The curvature of the energy in N for the Bose–Hubbard model on the complete bipartite graph of 3 + 3 sites

The bonds ⟨ij⟩ are 1–4, 1–5, 1–6, 2–4, 2–5, 2–6, 3–4, 3–5, 3–6. N bosons have H = −Σ t(bᵢ†bⱼ + bⱼ†bᵢ) + Σ U nᵢ(nᵢ − 1)/2. With E(N) the lowest eigenvalue, is G = E(N + 1) + E(N − 1) − 2E(N) positive?
  (a) N = 3; t = 1; U = −1
  (b) N = 3; t = 1; U = −2

Bounds are rounded outwards (lower ones down, upper ones up). Percentages come from the rounded numbers as printed.

(a) Take N = 2. Use the symmetric wavefunction ψ of the N positions, labelled by the sites' occupations. A hop from a site with n bosons then carries a factor n. No off-diagonal element is positive, so by Perron–Frobenius some ground state is nonnegative and has every symmetry. Up to the site permutations (1 4 2 5 3 6) and (1 2), the amplitudes (with their weights) are ψ₁ on 200000 (6), ψ₂ on 110000 (12), ψ₃ on 100100 (18). The weight w counts the configurations that share an amplitude, times N!/Π nᵢ!. H is symmetric for the squared norm Σ wψ², and ⟨H⟩ = Σ wψ(Hψ)/Σ wψ². On the amplitudes, H acts as
  (Hψ)₁ = −ψ₁ − 6ψ₃
  (Hψ)₂ = −6ψ₃
  (Hψ)₃ = −2ψ₁ − 4ψ₂
For any positive ψ, the lowest level is a weighted average of the entry-by-entry ratios Hψ/ψ, as the overlap of ψ with that nonnegative ground state shows. So the least ratio is a lower bound (Barta), while ⟨H⟩ is an upper bound. ψ = (37, 31, 32) gives Hψ = (−229, −192, −198), with ratios of about −6.19, −6.19, −6.19. The least gives E(2) ≥ −192/31 ≥ −6.1936, and ⟨H⟩ = (−50838 − 71424 − 114048)/(8214 + 11532 + 18432) ≤ −6.1896.

Take N = 3. The amplitudes (with their weights) are ψ₁ on 300000 (6), ψ₂ on 210000 (36), ψ₃ on 200100 (54), ψ₄ on 111000 (12), ψ₅ on 110100 (108). Now
  (Hψ)₁ = −3ψ₁ − 9ψ₃
  (Hψ)₂ = −ψ₂ − 3ψ₃ − 6ψ₅
  (Hψ)₃ = −ψ₁ − 2ψ₂ − 3ψ₃ − 4ψ₅
  (Hψ)₄ = −9ψ₅
  (Hψ)₅ = −2ψ₂ − 2ψ₃ − ψ₄ − 4ψ₅
ψ = (40, 27, 29, 23, 24) gives Hψ = (−381, −258, −277, −216, −231), with ratios of about −9.525, −9.56, −9.55, −9.39, −9.625. The least gives E(3) ≥ −77/8 = −9.625, and ⟨H⟩ = (−91440 − 250776 − 433782 − 59616 − 598752)/(9600 + 26244 + 45414 + 6348 + 62208) ≤ −9.5743.

Take N = 4. The amplitudes (with their weights) are ψ₁ on 400000 (6), ψ₂ on 310000 (48), ψ₃ on 300100 (72), ψ₄ on 220000 (36), ψ₅ on 211000 (72), ψ₆ on 210100 (432), ψ₇ on 200200 (54), ψ₈ on 200110 (216), ψ₉ on 111100 (144), ψ₁₀ on 110110 (216). Now
  (Hψ)₁ = −6ψ₁ − 12ψ₃
  (Hψ)₂ = −3ψ₂ − 3ψ₃ − 9ψ₆
  (Hψ)₃ = −ψ₁ − 2ψ₂ − 3ψ₃ − 3ψ₇ − 6ψ₈
  (Hψ)₄ = −2ψ₄ − 12ψ₆
  (Hψ)₅ = −ψ₅ − 6ψ₆ − 6ψ₉
  (Hψ)₆ = −ψ₂ − ψ₄ − ψ₅ − ψ₆ − ψ₇ − 4ψ₈ − 4ψ₁₀
  (Hψ)₇ = −4ψ₃ − 8ψ₆ − 2ψ₇
  (Hψ)₈ = −2ψ₃ − 8ψ₆ − ψ₈ − 2ψ₉
  (Hψ)₉ = −3ψ₅ − 3ψ₈ − 6ψ₁₀
  (Hψ)₁₀ = −8ψ₆ − 4ψ₉
ψ = (40, 21, 24, 17, 15, 16, 20, 17, 14, 14) gives Hψ = (−528, −279, −316, −226, −195, −213, −264, −221, −180, −184), with ratios of about −13.2, −13.29, −13.17, −13.29, −13, −13.31, −13.2, −13, −12.86, −13.14. The least gives E(4) ≥ −213/16 = −13.3125, and ⟨H⟩ = (−126720 − 281232 − 546048 − 138312 − 210600 − 1472256 − 285120 − 811512 − 362880 − 556416)/(9600 + 21168 + 41472 + 10404 + 16200 + 110592 + 21600 + 62424 + 28224 + 42336) ≤ −13.1616.

Hence G ≥ −13.3125 − 6.1936 − 2·(−9.5743) = −0.3575 and G ≤ −13.1616 − 6.1896 − 2·(−9.625) = −0.1012, a range of 126% of the uncertified numerical value −0.204. So G < 0, and N = 3 minimizes E − μN at no chemical potential μ.

(b) Take N = 2. Up to the site permutations (1 4 2 5 3 6) and (1 2), the amplitudes (with their weights) are ψ₁ on 200000 (6), ψ₂ on 110000 (12), ψ₃ on 100100 (18). Now
  (Hψ)₁ = −2ψ₁ − 6ψ₃
  (Hψ)₂ = −6ψ₃
  (Hψ)₃ = −2ψ₁ − 4ψ₂
ψ = (19, 13, 14) gives Hψ = (−122, −84, −90), with ratios of about −6.42, −6.46, −6.43. The least gives E(2) ≥ −84/13 ≥ −6.4616, and ⟨H⟩ = (−13908 − 13104 − 22680)/(2166 + 2028 + 3528) = −8282/1287 ≤ −6.4351.

Take N = 3. The amplitudes (with their weights) are ψ₁ on 300000 (6), ψ₂ on 210000 (36), ψ₃ on 200100 (54), ψ₄ on 111000 (12), ψ₅ on 110100 (108). Now
  (Hψ)₁ = −6ψ₁ − 9ψ₃
  (Hψ)₂ = −2ψ₂ − 3ψ₃ − 6ψ₅
  (Hψ)₃ = −ψ₁ − 2ψ₂ − 4ψ₃ − 4ψ₅
  (Hψ)₄ = −9ψ₅
  (Hψ)₅ = −2ψ₂ − 2ψ₃ − ψ₄ − 4ψ₅
ψ = (25, 10, 12, 7, 8) gives Hψ = (−258, −104, −125, −72, −83), with ratios of about −10.32, −10.4, −10.42, −10.29, −10.375. The least gives E(3) ≥ −125/12 ≥ −10.4167, and ⟨H⟩ = (−38700 − 37440 − 81000 − 6048 − 71712)/(3750 + 3600 + 7776 + 588 + 6912) = −4350/419 ≤ −10.3818.

Take N = 4. The amplitudes (with their weights) are ψ₁ on 400000 (6), ψ₂ on 310000 (48), ψ₃ on 300100 (72), ψ₄ on 220000 (36), ψ₅ on 211000 (72), ψ₆ on 210100 (432), ψ₇ on 200200 (54), ψ₈ on 200110 (216), ψ₉ on 111100 (144), ψ₁₀ on 110110 (216). Now
  (Hψ)₁ = −12ψ₁ − 12ψ₃
  (Hψ)₂ = −6ψ₂ − 3ψ₃ − 9ψ₆
  (Hψ)₃ = −ψ₁ − 2ψ₂ − 6ψ₃ − 3ψ₇ − 6ψ₈
  (Hψ)₄ = −4ψ₄ − 12ψ₆
  (Hψ)₅ = −2ψ₅ − 6ψ₆ − 6ψ₉
  (Hψ)₆ = −ψ₂ − ψ₄ − ψ₅ − 2ψ₆ − ψ₇ − 4ψ₈ − 4ψ₁₀
  (Hψ)₇ = −4ψ₃ − 8ψ₆ − 4ψ₇
  (Hψ)₈ = −2ψ₃ − 8ψ₆ − 2ψ₈ − 2ψ₉
  (Hψ)₉ = −3ψ₅ − 3ψ₈ − 6ψ₁₀
  (Hψ)₁₀ = −8ψ₆ − 4ψ₉
ψ = (32, 7, 10, 5, 4, 4, 7, 5, 3, 3) gives Hψ = (−504, −108, −157, −68, −50, −63, −100, −68, −45, −44), with ratios of about −15.75, −15.43, −15.7, −13.6, −12.5, −15.75, −14.29, −13.6, −15, −14.67. The least gives E(4) ≥ −63/4 = −15.75, and ⟨H⟩ = (−96768 − 36288 − 113040 − 12240 − 14400 − 108864 − 37800 − 73440 − 19440 − 28512)/(6144 + 2352 + 7200 + 900 + 1152 + 6912 + 2646 + 5400 + 1296 + 1944) ≤ −15.0445.

Hence G ≥ −15.75 − 6.4616 − 2·(−10.3818) = −1.448 and G ≤ −15.0445 − 6.4351 − 2·(−10.4167) = −0.6462, a range of 97% of the numerical value −0.830. So G < 0, and N = 3 minimizes E − μN at no chemical potential μ.